Closed walks for free fermions on a graph of six sites and seven bonds

Each site has one fermion mode, and the number of particles is free. Enclose the lowest eigenvalue E₀ of
  (a) H = (−c₁†c₂ + c₂†c₃ + c₂†c₄ − c₃†c₄ − c₃†c₅ − c₄†c₅ + c₄†c₆ + h.c.) + c₁†c₁ + 2c₂†c₂ + 2c₃†c₃ + c₄†c₄ + 2c₆†c₆
  (b) H = (c₁†c₂ − c₂†c₃ + c₂†c₄ + c₃†c₄ − c₃†c₅ − c₄†c₅ − c₄†c₆ + h.c.)
  (c) H = (−c₁†c₂ − c₂†c₃ − c₂†c₄ − c₃†c₄ − c₃†c₅ − c₄†c₅ − c₄†c₆ + h.c.) + 2c₂†c₂ + c₄†c₄ + c₅†c₅ + c₆†c₆

Bounds, including intermediate ones, are rounded outwards (lower ones down, upper ones up). Percentages come from the rounded numbers as printed.

(a) Let T be the one-particle matrix. Filling its negative levels gives E₀ = (tr T − S)/2, with S = tr |T|. S is bounded through the traces of powers of T, which are sums over closed walks. Here tr T = 8. Applied to each site's unit vector, T, T² and T³ give
  site 1: (1, −1, 0, 0, 0, 0), (2, −3, −1, −1, 0, 0), (5, −10, −4, −3, 2, −1)
  site 2: (−1, 2, 1, 1, 0, 0), (−3, 7, 3, 2, −2, 1), (−10, 22, 13, 9, −5, 4)
  site 3: (0, 1, 2, −1, −1, 0), (−1, 3, 7, −1, −1, −1), (−4, 13, 19, −5, −6, −3)
  site 4: (0, 1, −1, 1, −1, 1), (−1, 2, −1, 5, 0, 3), (−3, 9, −5, 11, −4, 11)
  site 5: (0, 0, −1, −1, 0, 0), (0, −2, −1, 0, 2, −1), (2, −5, −6, −4, 1, −2)
  site 6: (0, 0, 0, 1, 0, 2), (0, 1, −1, 3, −1, 5), (−1, 4, −3, 11, −2, 13)
Their squared norms add up to tr T² = 2 + 7 + 7 + 5 + 2 + 5 = 28, tr T⁴ = 15 + 76 + 62 + 40 + 10 + 37 = 240 and tr T⁶ = 155 + 875 + 616 + 373 + 86 + 320 = 2425. By Hölder's inequality, √((tr T²)³/tr T⁴) ≤ S ≤ √(n tr T²) for n sites. That is √(28³/240) ≤ S ≤ √(6·28), or 9.5638 ≤ S ≤ 12.9615.

By the rows' sums of absolute values, every level has a size x between 0 and 5. Sum over the levels a polynomial that is nonnegative there, and whose only odd power is x:
  (x − 2)²(5 − x)(x + 9) = −x⁴ + 57x² − 196x + 180, so S ≤ (−240 + 57·28 + 180·6)/196 = 87/7 ≤ 12.4286
  (x² − 5x + 5)²(x² + 10x + 30) = x⁶ − 35x⁴ + 575x² − 1250x + 750, so S ≤ (2425 − 35·240 + 575·28 + 750·6)/1250 = 117/10 = 11.7
  x(x − 3)²(5 − x)(11x² + 121x + 384) = −11x⁶ + 518x⁴ − 9531x² + 17280x, so S ≥ (11·2425 − 518·240 + 9531·28)/17280 ≥ 9.7929
Finally, E₀ = (8 − S)/2.

Hence −1.85 ≤ E₀ ≤ −0.8964, a gap of 19% of the upper bound's depth below the spectrum's mean (at 4). Numerically (uncertified) E₀ ≈ −1.6067, so the upper bound has 74% of the slack.

(b) Here tr T = 0. Applied to each site's unit vector, T, T² and T³ give
  site 1: (0, 1, 0, 0, 0, 0), (1, 0, −1, 1, 0, 0), (0, 3, 1, −1, 0, −1)
  site 2: (1, 0, −1, 1, 0, 0), (0, 3, 1, −1, 0, −1), (3, −2, −4, 5, 0, 1)
  site 3: (0, −1, 0, 1, −1, 0), (−1, 1, 3, 0, −1, −1), (1, −4, 0, 6, −3, 0)
  site 4: (0, 1, 1, 0, −1, −1), (1, −1, 0, 4, −1, 0), (−1, 5, 6, 0, −4, −4)
  site 5: (0, 0, −1, −1, 0, 0), (0, 0, −1, −1, 2, 1), (0, 0, −3, −4, 2, 1)
  site 6: (0, 0, 0, −1, 0, 0), (0, −1, −1, 0, 1, 1), (−1, 1, 0, −4, 1, 0)
So tr T² = 1 + 3 + 3 + 4 + 2 + 1 = 14, tr T⁴ = 3 + 12 + 13 + 19 + 7 + 4 = 58 and tr T⁶ = 12 + 55 + 62 + 94 + 30 + 19 = 272. By Hölder's inequality, √(14³/58) ≤ S ≤ √(6·14), or 6.8782 ≤ S ≤ 9.1652.

Now x ≤ 4:
  (2x − 3)²(4 − x)(x + 7) = −4x⁴ + 139x² − 363x + 252, so S ≤ (−4·58 + 139·14 + 252·6)/363 = 3226/363 ≤ 8.8871
  (x² − 3x + 2)²(x² + 6x + 11) = x⁶ − 12x⁴ + 75x² − 108x + 44, so S ≤ (272 − 12·58 + 75·14 + 44·6)/108 = 445/54 ≤ 8.2408
  x(x − 2)²(4 − x)(x² + 8x + 18) = −x⁶ + 26x⁴ − 232x² + 288x, so S ≥ (272 − 26·58 + 232·14)/288 = 503/72 ≥ 6.9861
Finally, E₀ = −S/2.

Hence −4.1204 ≤ E₀ ≤ −3.4930, a gap of 18% of the upper bound's depth below the spectrum's mean (at 0). Numerically E₀ ≈ −3.9389, so the upper bound has 71% of the slack.

(c) Here tr T = 5. Applied to each site's unit vector, T, T² and T³ give
  site 1: (0, −1, 0, 0, 0, 0), (1, −2, 1, 1, 0, 0), (2, −7, 1, 2, −2, −1)
  site 2: (−1, 2, −1, −1, 0, 0), (−2, 7, −1, −2, 2, 1), (−7, 19, −7, −11, 5, 3)
  site 3: (0, −1, 0, −1, −1, 0), (1, −1, 3, 1, 0, 1), (1, −7, 0, −2, −4, 0)
  site 4: (0, −1, −1, 1, −1, −1), (1, −2, 1, 5, −1, −2), (2, −11, −2, 9, −7, −7)
  site 5: (0, 0, −1, −1, 1, 0), (0, 2, 0, −1, 3, 1), (−2, 5, −4, −7, 4, 2)
  site 6: (0, 0, 0, −1, 0, 1), (0, 1, 1, −2, 1, 2), (−1, 3, 0, −7, 2, 4)
So tr T² = 1 + 7 + 3 + 5 + 3 + 2 = 21, tr T⁴ = 7 + 63 + 13 + 36 + 15 + 11 = 145 and tr T⁶ = 63 + 614 + 70 + 308 + 114 + 79 = 1248. By Hölder's inequality, √(21³/145) ≤ S ≤ √(6·21), or 7.9918 ≤ S ≤ 11.2250.

Now x ≤ 5:
  (x − 2)²(5 − x)(x + 9) = −x⁴ + 57x² − 196x + 180, so S ≤ (−145 + 57·21 + 180·6)/196 = 533/49 ≤ 10.8776
  (x² − 4x + 3)²(x² + 8x + 19) = x⁶ − 23x⁴ + 235x² − 384x + 171, so S ≤ (1248 − 23·145 + 235·21 + 171·6)/384 = 1937/192 ≤ 10.0886
  x(2x − 5)²(5 − x)(8x² + 80x + 225) = −32x⁶ + 1300x⁴ − 18125x² + 28125x, so S ≥ (32·1248 − 1300·145 + 18125·21)/28125 ≥ 8.2510
Finally, E₀ = (5 − S)/2.

Hence −2.5443 ≤ E₀ ≤ −1.6255, a gap of 22% of the upper bound's depth below the spectrum's mean (at 5/2). Numerically E₀ ≈ −2.2658, so the upper bound has 70% of the slack.